The fourth gap of the optical superlattice cos 2x − cos 4x

An atom on the infinite line has H = −d²/dx² + V with V = cos 2x − cos 4x, of period π, in recoil units. Bound the gap between bands 4 and 5.

Bounds are rounded outwards (lower ones down, upper ones up). Percentages, and bounds on the gap for this V, come from the printed numbers.

V is even, so by Floquet theory gap n lies between the levels aₙ and bₙ that grow out of cos nx and sin nx. Here they are a₄ and b₄, of period π. Adding the amplitudes gives V ≥ v = −2.

a₄ is the third level among 1, cos 2x, cos 4x, …, where
V × 1 = cos 2x − cos 4x
V cos 2x = 0.5 − 0.5 cos 2x + 0.5 cos 4x − 0.5 cos 6x
V cos 4x = −0.5 + 0.5 cos 2x + 0.5 cos 6x − 0.5 cos 8x
V cos 6x = −0.5 cos 2x + 0.5 cos 4x + 0.5 cos 8x − 0.5 cos 10x
V cos 8x = −0.5 cos 4x + 0.5 cos 6x + 0.5 cos 10x − 0.5 cos 12x
Twice the mean of f(H − E)g, for f and g up to cos 8x, is the matrix

  [−2E, 1, −1, 0, 0]
  [1, 3.5 − E, 0.5, −0.5, 0]
  [−1, 0.5, 16 − E, 0.5, −0.5]
  [0, −0.5, 0.5, 36 − E, 0.5]
  [0, 0, −0.5, 0.5, 64 − E]

At E = 16.03172 its pivots in Gaussian elimination (exact in sign) are −32.1, −12.5, 0.0171, 6.40 and −0.0333. As three are negative, min–max gives a₄ < 16.03172. On the omitted waves H − E ≥ q² + v − E, where q ≥ 10 is the wave number. So the Schur complement is at least the matrix minus Σ uuᵀ/(q² + v − E), with u each wave's column of couplings. For the lower bound take E = 16.03171:

omitted | u | denominator
cos 10x | (0, 0, 0, −0.5, 0.5) | 100 − 2 − 16.03171 = 81.96829
cos 12x | (0, 0, 0, 0, −0.5) | 144 − 2 − 16.03171 = 125.96829

The entries that change are
(4, 4): 19.96829 − 0.25/81.96829 ≈ 19.965240
(4, 5): 0.5 + 0.25/81.96829 ≈ 0.503050
(5, 5): 47.96829 − 0.25/81.96829 − 0.25/125.96829 ≈ 47.963255

The pivots become −32.1, −12.5, 0.0171, 6.41 and 0.0200. As only two are negative, a₄ ≥ 16.03171.

b₄ is the second level among sin 2x, sin 4x, sin 6x, …, where
V sin 2x = 0.5 sin 2x + 0.5 sin 4x − 0.5 sin 6x
V sin 4x = 0.5 sin 2x + 0.5 sin 6x − 0.5 sin 8x
V sin 6x = −0.5 sin 2x + 0.5 sin 4x + 0.5 sin 8x − 0.5 sin 10x
V sin 8x = −0.5 sin 4x + 0.5 sin 6x + 0.5 sin 10x − 0.5 sin 12x
V sin 10x = −0.5 sin 6x + 0.5 sin 8x + 0.5 sin 12x − 0.5 sin 14x
Up to sin 10x the matrix is

  [4.5 − E, 0.5, −0.5, 0, 0]
  [0.5, 16 − E, 0.5, −0.5, 0]
  [−0.5, 0.5, 36 − E, 0.5, −0.5]
  [0, −0.5, 0.5, 64 − E, 0.5]
  [0, 0, −0.5, 0.5, 100 − E]

At E = 16.00484 its pivots are −11.5, 0.0169, 6.47, 0.00314 and −764. As two are negative, b₄ < 16.00484. For the lower bound take E = 16.00483:

omitted | u | denominator
sin 12x | (0, 0, 0, −0.5, 0.5) | 144 − 2 − 16.00483 = 125.99517
sin 14x | (0, 0, 0, 0, −0.5) | 196 − 2 − 16.00483 = 177.99517

The entries that change are
(4, 4): 47.99517 − 0.25/125.99517 ≈ 47.993186
(4, 5): 0.5 + 0.25/125.99517 ≈ 0.501984
(5, 5): 83.99517 − 0.25/125.99517 − 0.25/177.99517 ≈ 83.991781

The pivots become −11.5, 0.0169, 6.48, 0.0891 and 54.0. As only one is negative, b₄ ≥ 16.00483.

So 0.02687 ≤ a₄ − b₄ ≤ 0.02689. With other numbers of waves in each sector:

waves | b₄ | a₄ | uncertainty/gap | time
3 | [16.0046, 16.0103] | [16.030, 16.049] | 92% | 2 ms
4 | [16.0048364, 16.0048404] | [16.0314, 16.0372] | 22% | 2 ms
5 | [16.00483652, 16.00483676] | [16.0317122, 16.0317163] | 0.016% | 2 ms
6 | [16.00483652, 16.00483653] | [16.03171235, 16.03171259] | 0.00093% | 2 ms

The gap therefore lies in [0.02687582, 0.02687607]. Against a₄ ≈ 16.031712355 (from a more precise calculation), the upper bound from five waves, 16.031716225, is 0.000003870 too high and the lower one, 16.031712271, is 0.000000084 too low. Using the smallest denominator throughout would leave it 0.000000205 too low. Aronszajn's projection of V − v on the same waves leaves it 0.000000047 too low.

Perturbatively, a₄ − b₄ is about twice the amplitude for scattering from wave number −4 to 4. Keeping only forward steps:
−4 → −2 → 0 → 2 → 4: 0.5×0.5×0.5×0.5/(12×16×12) ≈ 2.713×10⁻⁵
−4 → −2 → 0 → 4: 0.5×0.5×(−0.5)/(12×16) ≈ −0.0006510
−4 → −2 → 2 → 4: 0.5×(−0.5)×0.5/(12×12) ≈ −0.0008681
−4 → 0 → 2 → 4: (−0.5)×0.5×0.5/(16×12) ≈ −0.0006510
−4 → 0 → 4: (−0.5)×(−0.5)/16 ≈ 0.01563
Twice their sum is about 0.0270, which is 1.00 times the true value.

Changing one amplitude:

amplitude of cos 4x | a₄ − b₄
1 | [0.0355, 0.0356]
0 | [0.000054, 0.000055]
−0.5 | [0.00568, 0.00569]
−1 | [0.0268, 0.0269]
−2 | [0.115, 0.116]
−3 | [0.263, 0.264]